N-representability conditions beyond T1 and T2: H₆⁻ on a cubic lattice with spacing 1.20 Å

H₆⁻, on the sites (0,0,1), (0,1,0), (0,1,1), (1,0,1), (1,1,0), (1,1,1) of a cubic lattice with spacing 1.20 Å. We keep all 7 electrons, in 6 atom-centred combinations of ROHF/6-31G orbitals of the doublet. They are 1 = s(H1), 2 = s(H2), 3 = s(H3), 4 = s(H4), 5 = s(H5), 6 = s(H6).

H = Σ h_pq E_pq + ½ Σ (pq|rs)(E_pq E_rs − δ_qr E_ps), where E_pq = a_p†a_q + b_p†b_q, and a and b annihilate up and down electrons. Our bounds are for this finite model, defined by these rounded integrals, with h_pq = h_qp, (pq|rs) = (qp|rs) = (rs|pq) and all others zero. Repulsion integrals under 4 were replaced by their mean field. All energies are in millihartree.
h11 = −2012, h22 = −2012, h33 = −2128, h44 = −2012, h55 = −2012, h66 = −2128, h12 = −46, h13 = −184, h14 = −177, h15 = −16, h16 = −31, h23 = −184, h24 = −16, h25 = −177, h26 = −31, h34 = −31, h35 = −31, h36 = −201, h45 = −46, h46 = −184, h56 = −184
(11|11) = 703, (11|22) = 285, (11|33) = 364, (11|44) = 370, (11|55) = 233, (11|66) = 275, (22|22) = 703, (22|33) = 364, (22|44) = 233, (22|55) = 370, (22|66) = 275, (33|33) = 712, (33|44) = 275, (33|55) = 275, (33|66) = 372, (44|44) = 703, (44|55) = 285, (44|66) = 364, (55|55) = 703, (55|66) = 364, (66|66) = 712
(13|13) = 8, (14|14) = 9, (16|16) = 4, (23|23) = 8, (25|25) = 9, (26|26) = 4, (34|34) = 4, (35|35) = 4, (36|36) = 9, (46|46) = 8, (56|56) = 8
(11|12) = −7, (11|13) = 7, (11|14) = −12, (11|15) = 8, (11|16) = 25, (11|24) = 5, (11|34) = 12, (11|35) = 5, (22|12) = −7, (22|15) = 5, (22|23) = 7, (22|24) = 8, (22|25) = −12, (22|26) = 25, (22|34) = 5, (22|35) = 12, (33|13) = 4, (33|14) = −4, (33|16) = 12, (33|23) = 4, (33|25) = −4, (33|26) = 12, (33|34) = 22, (33|35) = 22, (33|36) = −11, (44|14) = −12, (44|15) = 5, (44|16) = 12, (44|24) = 8, (44|26) = 5, (44|34) = 25, (44|45) = −7, (44|46) = 7, (55|15) = 8, (55|16) = 5, (55|24) = 5, (55|25) = −12, (55|26) = 12, (55|35) = 25, (55|45) = −7, (55|56) = 7, (66|14) = −4, (66|16) = 22, (66|25) = −4, (66|26) = 22, (66|34) = 12, (66|35) = 12, (66|36) = −11, (66|46) = 4, (66|56) = 4

We want a narrow window on the energy E of the lowest doublet. What should we reach for if even the three-index conditions T1 and T2 aren't enough? The variational 2-RDM (two-electron reduced density matrix) lower bound, or bootstrap, is a semidefinite program. Its unknowns are the one- and two-body moments (expectation values), and it minimizes ⟨H⟩ under conditions that the true state meets. The moments that it finds, the minimizer, need not be those of any state. They can be taken real, and averaged over spin rotations. For an open shell, averaging over rotations makes the program smaller but the bound weaker. We start with the sum rules ⟨N⟩ = 7, ⟨E_pq N⟩ = 7⟨E_pq⟩ and ⟨S²⟩ = ¾, and with ⟨O†O⟩ ≥ 0 for every O that removes two electrons (the P condition), adds two (Q) or moves one (G). Once we have added the three-index conditions, we set a target for the gap. At each step we try several further conditions, and keep the cheapest that meets the target, or else the cheapest that gains at least nine tenths as much as the best.

For orbital 1, say, n1 = E11, q1 = n1 − 1, S1 is its spin, and s1 projects on single occupation. A configuration lists the number of electrons in each orbital. The upper bound comes from a trial state, here the lowest doublet eigenvector, at −8564.731. Its main configurations, with their weights rounded down, are 211111 6.4%, 121111 6.4%, 111211 6.4%, 111121 6.4%, 112111 6.2%, 111112 6.2%. Numbers are computed in floating point unless they are called proved. Proved bounds are rounded outwards. Unproved energies and gains can be off by 1 in their last digit, as we round them so that they add up. Working uses the printed numbers, an expectation value given without working uses the unrounded moments, and a 0 may be a small number rounded.

P, Q and G give −8589.004, which leaves a gap of 24.273. We show a few of the moments, rounded, in units of 10⁻³. We mostly pick ones that differ a lot from the trial state's.
moment | meaning | trial state | minimizer
s1 | s(H1) singly occupied | 592 | 624
s2 | s(H2) singly occupied | 592 | 624
s3 | s(H3) singly occupied | 608 | 667
s4 | s(H4) singly occupied | 592 | 624
s6 | s(H6) singly occupied | 608 | 667
E21 | an electron from s(H1) to s(H2) | 174 | 180
E63 | an electron from s(H3) to s(H6) | 258 | 268
Against the trial state, the minimizer changes the terms of H that move no electrons by −44.06. Among the others, it saves most on moving an electron from s(H3) to s(H6) (−4.92).

Erdahl's T1 condition is ⟨O†O + OO†⟩ ≥ 0 for any sum O of products of three annihilators. The three-body terms cancel. T2 is like T1, but for products of a creator followed by two annihilators. The negative eigenvalues of the whole T1 matrix, over spin orbitals, add up to −438 in those units, with most weight on products of the orbitals 134 (4%), 146 (4%), 235 (4%) and 256 (4%). Those of T2 add up to −1981, led by 1†13 (1%), 2†23 (1%), 4†46 (1%) and 5†56 (1%).

T2′ extends T2 by letting each of its two squares add its own single annihilators, on any of the same orbitals, to O.
Adding all of T1, which costs 2695, leaves 8.892. Adding all of T2′ as well, which costs 30201, leaves 1.033.

Step 1. Together they give −8565.764, which leaves a gap of 1.033. We set a target of 0.07. The unit is now 10⁻⁴.
moment | meaning | trial state | minimizer
q1q6 | excess electrons in s(H1) times excess electrons in s(H6) | 103 | 125
q2q6 | excess electrons in s(H2) times excess electrons in s(H6) | 103 | 125
S3·S6 | spin correlation of s(H3) and s(H6) | 68 | 57
E63 | an electron from s(H3) to s(H6) | 2579 | 2591
E31² | a pair from s(H1) to s(H3) | 873 | 864
Against the trial state, the minimizer changes the terms of H that move no electrons by −3.54. Among the others, it saves most on moving an electron from s(H3) to s(H6) (−0.55).

We can ask that a few orbitals have a positive reduced density matrix, with only the electron numbers and spins that the other orbitals can complete. Its higher moments are new unknowns, shared with any other condition on those orbitals. Three-positivity is ⟨O†O⟩ ≥ 0 for every O with terms of degree one and three, with the three-body moments as new unknowns.
A condition's cost is its number of Lagrange multipliers: one for an equation or inequality, and r(r + 1)/2 for each spin block with r rows, which makes 2034 for P, Q and G. Its least eigenvalue is that of its matrix at the current minimizer, in the moments' units, with a row for each distinct product of operators. Its gain is the rise in the bound when we add it and solve again. A density matrix has a row for each allowed state. Higher moments are chosen to make the least eigenvalue as large as possible, even where kept conditions share them.
To search for good orbitals for a type and size of condition, we find its least eigenvalue on up to 20 sets, and try those where it is lowest.
condition | cost | least eigenvalue | gain
density matrix of {1,2,3} | 104 | 0.21 | 0.000
density matrix of {1,2,3,6} | 846 | −0.02 | 0.006
density matrix of {1,3,4,6} | 846 | −0.05 | 0.042
density matrix of {2,3,5,6} | 846 | −0.05 | 0.042
density matrices of all triples | 2080 | 0.20 | 0.000
three-positivity on {3,4,5,6} | 5732 | 0.06 | 0.000
three-positivity on {1,2,3,4,6} | 21330 | −3.4 | 0.266
three-positivity on {1,2,3,5,6} | 21330 | −3.4 | 0.266
We keep three-positivity on {1,2,3,4,6}, and the gap falls to 0.767.

Step 2.
moment | meaning | trial state | minimizer
q2q6 | excess electrons in s(H2) times excess electrons in s(H6) | 103 | 129
q3q5 | excess electrons in s(H3) times excess electrons in s(H5) | 103 | 128
S3·S6 | spin correlation of s(H3) and s(H6) | 68 | 60
E63 | an electron from s(H3) to s(H6) | 2579 | 2587
E32² | a pair from s(H2) to s(H3) | 873 | 866

The Brillouin conditions are ⟨[H, E_pq]⟩ = 0, which holds in any eigenstate.
condition | cost | least eigenvalue | gain
Brillouin conditions | 15 | – | 0.000
density matrix of {4,5,6} | 104 | 0.16 | 0.000
density matrix of {1,2,4,5} | 846 | −0.01 | 0.021
density matrix of {2,3,5,6} | 846 | −0.06 | 0.098
density matrix of {3,4,5,6} | 846 | −0.02 | 0.019
three-positivity on {3,4,5,6} | 5732 | 0.06 | 0.000
three-positivity on {1,2,3,5,6} | 21330 | −3.4 | 0.354
three-positivity on {2,3,4,5,6} | 21330 | −3.4 | 0.366
The last addition has raised the gain of the density matrix of {2,3,5,6} from 0.042 to 0.098. We keep three-positivity on {2,3,4,5,6}, and the gap falls to 0.401.

Step 3.
moment | meaning | trial state | minimizer
s3 | s(H3) singly occupied | 6080 | 6094
S1·S5 | spin correlation of s(H1) and s(H5) | −853 | −861
S3·S6 | spin correlation of s(H3) and s(H6) | 68 | 60
E51 | an electron from s(H1) to s(H5) | −3466 | −3463
E63 | an electron from s(H3) to s(H6) | 2579 | 2585

condition | cost | least eigenvalue | gain
density matrix of {1,2,3} | 104 | 0.17 | 0.000
density matrix of {1,2,3,5} | 846 | 0 | 0.008
density matrix of {1,2,4,5} | 846 | 0 | 0.027
density matrix of {1,3,5,6} | 846 | 0 | 0.029
three-positivity on {1,3,4,6} | 5732 | 0.13 | 0.000
three-positivity on {1,2,3,4,5} | 21330 | −1.0 | 0.071
three-positivity on {1,2,3,5,6} | 21330 | −0.54 | 0.070
three-positivity on {1,2,4,5,6} | 21330 | −1.0 | 0.071
We keep three-positivity on {1,2,3,4,5}, and the gap falls to 0.330.

We stop here, as the program now has too many unknowns.

These three additions cost 63990, and fall short of the target. Leaving out each addition in turn would lose 0.249, 0.292 and 0.071. With our additions but without T2′, the gap would be 0.427. For the member of the multiplet with Sz = S, which S₊ annihilates, instead of the average over rotations, P, Q, G, T1 and T2′ alone would leave 0.149.

For the conditions that we kept, the Lagrange multipliers write H as a constant plus terms with nonnegative expectation values (a sum-of-squares certificate, too long to print). Rounding them and the trial state, checking in exact arithmetic and rounding the result outwards proves −8565.061 ≤ E ≤ −8564.730.
Evaluating the certificate in the trial state shows where the remaining gap is, rounded so as to add up: 0.068 in all of T2′, 0.095 in three-positivity on {1,2,3,4,6}, 0.107 in three-positivity on {2,3,4,5,6} and 0.060 in three-positivity on {1,2,3,4,5}. The other conditions have under 0.001 each.